Replacing the long-range repulsion in an acyclic C₉H₁₁ radical by a short-range lower bound

The molecule is C₉H₁₁, with the SMILES [CH2]C=CC(=C)C=CC=C. Its nine carbons, numbered in that order, have one π orbital each, and the eight bonds are 1–2–3–4–5, 6–7–8–9 and 4–6. The Hamiltonian is H = −t Σ hᵢⱼ + U Σ nᵢ↑nᵢ↓ + Σ Vᵢⱼ(nᵢ − 1)(nⱼ − 1), where hᵢⱼ = Σσ (c†ᵢσ cⱼσ + h.c.) hops along a bond. Here t = 2.4 eV and U = 11.26 eV. The geometry is idealized as flat, with bonds of 1.4 Å and 120° angles; 1–2–3–4, 2–3–4–6, 3–4–6–7, 4–6–7–8 and 6–7–8–9 are trans. The last sum has each pair of atoms once. At r Å apart, Vᵢⱼ is Ohno's form U/√(1 + (Ur/14.4)²) rounded to 0.01 eV, which at the shortest distances gives 7.59 eV at 1.40 Å, 5.25 eV at 2.425 Å and 4.68 eV at 2.80 Å.

E₀ is the lowest energy of this finite Pariser–Parr–Pople model with nine π electrons. How much of the repulsion can a short-range model keep, while staying below it as an operator?

Bounds are rounded outwards (lower ones down, upper ones up), and the uniform repulsion W is rounded down. Errors come from the printed numbers.

Up to one-body terms the repulsion is ½Σᵢⱼ Vᵢⱼnᵢnⱼ, with Vᵢᵢ = U. Some of its rows are:
atom 1: 11.26, 7.59, 5.25, 3.67, 3.28, 2.87, 2.31, 1.95, 1.67
atom 2: 7.59, 11.26, 7.59, 5.25, 4.68, 3.67, 2.87, 2.31, 1.95
atom 3: 5.25, 7.59, 11.26, 7.59, 5.25, 5.25, 3.67, 2.87, 2.31
atom 4: 3.67, 5.25, 7.59, 11.26, 7.59, 7.59, 5.25, 3.67, 2.87
atom 5: 3.28, 4.68, 5.25, 7.59, 11.26, 5.25, 4.68, 3.28, 2.77
atom 6: 2.87, 3.67, 5.25, 7.59, 5.25, 11.26, 7.59, 5.25, 3.67
atom 7: 2.31, 2.87, 3.67, 5.25, 4.68, 7.59, 11.26, 7.59, 5.25
atom 8: 1.95, 2.31, 2.87, 3.67, 3.28, 5.25, 7.59, 11.26, 7.59

Put xᵢ = nᵢ − 1, so that Σxᵢ = 0; all eigenvalues below are on such neutral vectors. If V − W is positive semidefinite on them, dropping ½x·(V − W)x can only lower the energy. This is Onsager's argument, and it leaves the repulsion W and a one-body potential. The simpler model's ground state, tried in the full H, also gives an upper bound. A uniform on-site W can be as large as V's least eigenvalue, 2.014 eV, whose charge pattern is (0.04, −0.24, 0.39, −0.68, 0.30, 0.40, −0.27, 0.09, −0.05). With W = 2.01 eV, the dropped term's mean in H's numerical ground state is spread over V's eigenvectors as follows.

eigenvalue v | ⟨x²⟩ along it | ½(v − 2.01)⟨x²⟩
2.014 | 0.6576 | 0.001
2.513 | 0.6086 | 0.153
2.950 | 0.5400 | 0.254
3.991 | 0.5034 | 0.499
5.595 | 0.3114 | 0.558
6.697 | 0.2074 | 0.486
11.533 | 0.1163 | 0.554
18.401 | 0.0409 | 0.335

A small semidefinite program then chooses, for each of three ranges, a W that is positive semidefinite on neutral vectors and makes that mean nearly least, and V − W ⪰ 0 is checked exactly after rounding. The table has each entry where some W isn't 0.

atom or pair | V | W on-site | W up to one bond | W up to two bonds
1 | 11.26 | 5.86 | 7.54 | 9.79
2 | 11.26 | 0.63 | 4.42 | 7.37
3 | 11.26 | 3.93 | 3.82 | 6.51
4 | 11.26 | −0.08 | 5.12 | 3.87
5 | 11.26 | 4.74 | 6.36 | 4.71
6 | 11.26 | 3.27 | 2.90 | 5.90
7 | 11.26 | 1.66 | 3.23 | 6.32
8 | 11.26 | 1.80 | 5.74 | 7.37
9 | 11.26 | 4.51 | 6.92 | 7.43
1–2 | 7.59 | 0 | 2.66 | 5.09
2–3 | 7.59 | 0 | 0.88 | 3.38
3–4 | 7.59 | 0 | 1.74 | 1.72
4–5 | 7.59 | 0 | 2.16 | 0.79
4–6 | 7.59 | 0 | 1.47 | 1.89
6–7 | 7.59 | 0 | 0.37 | 2.54
7–8 | 7.59 | 0 | 1.14 | 3.57
8–9 | 7.59 | 0 | 3.00 | 3.92
1–3 | 5.25 | 0 | 0 | 2.38
2–4 | 5.25 | 0 | 0 | 0.17
3–5 | 5.25 | 0 | 0 | −0.11
3–6 | 5.25 | 0 | 0 | 0.83
4–7 | 5.25 | 0 | 0 | 0.31
5–6 | 5.25 | 0 | 0 | −0.15
6–8 | 5.25 | 0 | 0 | 1.17
7–9 | 5.25 | 0 | 0 | 1.57

Each interacting model's energy is certified by Barta's inequality in Lieb's cone of spin-reflection-positive states, in about 0.1 s. The best determinant found gives −16.310 eV, which is 1.192 eV above the last row's upper bound. Errors are measured from that bound, as shares of this correlation energy.

W | largest eigenvalue of V − W | dropped term's mean in H's state | Σ⟨nᵢ↑nᵢ↓⟩ in the simpler model | E₀ ≥ | E₀ ≤ | lower bound's error
none (Hartree) | 18.40 | 5.841 | 2.17 | −24.922 | −15.629 | 622%
uniform on-site | 16.39 | 2.840 | 1.84 | −20.897 | −16.758 | 285%
on-site | 15.69 | 1.859 | 1.67 | −19.695 | −17.048 | 184%
up to one bond | 10.58 | 0.903 | 1.60 | −18.502 | −17.384 | 84%
up to two bonds | 5.42 | 0.366 | 1.53 | −17.889 | −17.479 | 32%
all of V | 0.00 | 0.000 | 1.49 | −17.503 | −17.502 | –

Cutting V off in the fluctuations x, while keeping the one-body potential, isn't safe. Taking U alone or U and the bonds' Vᵢⱼ as W leaves least eigenvalues of −9.25 and −10.10 eV in V − W, and gives energies of about −9.992 and −19.043 eV, the first of which is above E₀.